A particle in a convex triangle

The vertices are A(0, 0), B(4, 4) and C(0, 3). Bound the lowest eigenvalue λ of the continuum −∇² with hard walls.

Bounds are rounded outwards (lower ones down, upper ones up), and mean energies are rounded up. Gaps come from the printed bounds.

Each side has a linear function d that vanishes on it, and a point's distance from it is d/|∇d|.

side | function | length | value at (1, 5/2) | length/distance
AB | d₁ = y − x | 4√2 | 3/2 | 16/3
BC | d₂ = x + 12 − 4y | √17 | 3 | 17/3
CA | d₃ = x | 3 | 1 | 3

The area is S = 6, the perimeter P = 12.780, and the last column adds up to Q = 14.000. As 4d₁ + d₂ + 3d₃ = 12, the inradius is R ≤ 12/(4√2 + √17 + 3) ≤ 0.9390. With j = 2.4048255… the first zero of J₀, the classical inequalities for convex regions give:

name | inequality | bound
Hersch | λ ≥ (π/2R)² | 2.798
Makai | λ ≥ (πP/4S)² | 2.798
Faber–Krahn | λ ≥ πj²/S | 3.028
Pólya–Szegő | λ ≤ j²Q/2S | 6.748
Pólya | λ ≤ (πP/2S)² | 11.20

Next, |∇ψ|² = (1/5)(∂xψ + 2∂yψ)² + (1/5)(2∂xψ − ∂yψ)². The longest chords in these directions are (12/7)×(1, 2) (between A and (12/7, 24/7)) and 1×(2, −1) (between C and (2, 2)). On a chord t×v, the squared derivative along v costs at least π²/t², so λ ≥ π²(49/720 + 1/5) ≥ 2.645.

Barta's bound is the infimum of −∇²φ/φ for a positive φ. With φ = d₁ d₂^0.8 d₃^0.8 that ratio is

2.72/d₂² + 0.16/d₃² + 8/(d₁d₂) + 1.6/(d₁d₃) − 1.28/(d₂d₃).

Exact Bernstein coefficients on 24 triangles show it to be at least 2.8. At (0.9, 2.4), where d = (1.5, 3.3, 0.9), it is 2.818. This bound is below Faber–Krahn's.

Crouzeix–Raviart elements prove λ₂ ≥ 8.28, so Temple's bound is mean − variance/(8.28 − mean). The trial states are d₁d₂d₃ times a polynomial. The mean energy and variance below belong to the polynomial that is best for Temple, and Rayleigh's upper bound has its own.

degree | terms | mean | variance | Temple | Rayleigh | gap/Rayleigh | time
0 | 1 | 5.639 | 24.7 | no bound | 5.639 | – | 5 ms
1 | 3 | 5.003 | 9.954 | 1.965 | 4.991 | 61% | 5 ms
2 | 6 | 4.833 | 2.57 | 4.087 | 4.695 | 13% | 7 ms
4 | 15 | 4.644 | 0.352 | 4.547 | 4.596 | 1.1% | 10 ms
6 | 28 | 4.6022 | 0.07065 | 4.5829 | 4.5906 | 0.17% | 20 ms
8 | 45 | 4.5916 | 0.0169 | 4.5870 | 4.5905 | 0.076% | 30 ms

Lehmann–Goerisch with 406 quintic finite-element functions gives 4.590395 ≤ λ ≤ 4.590397. At C, with 104.0°, ψ grows as r^1.73, but these polynomials as r².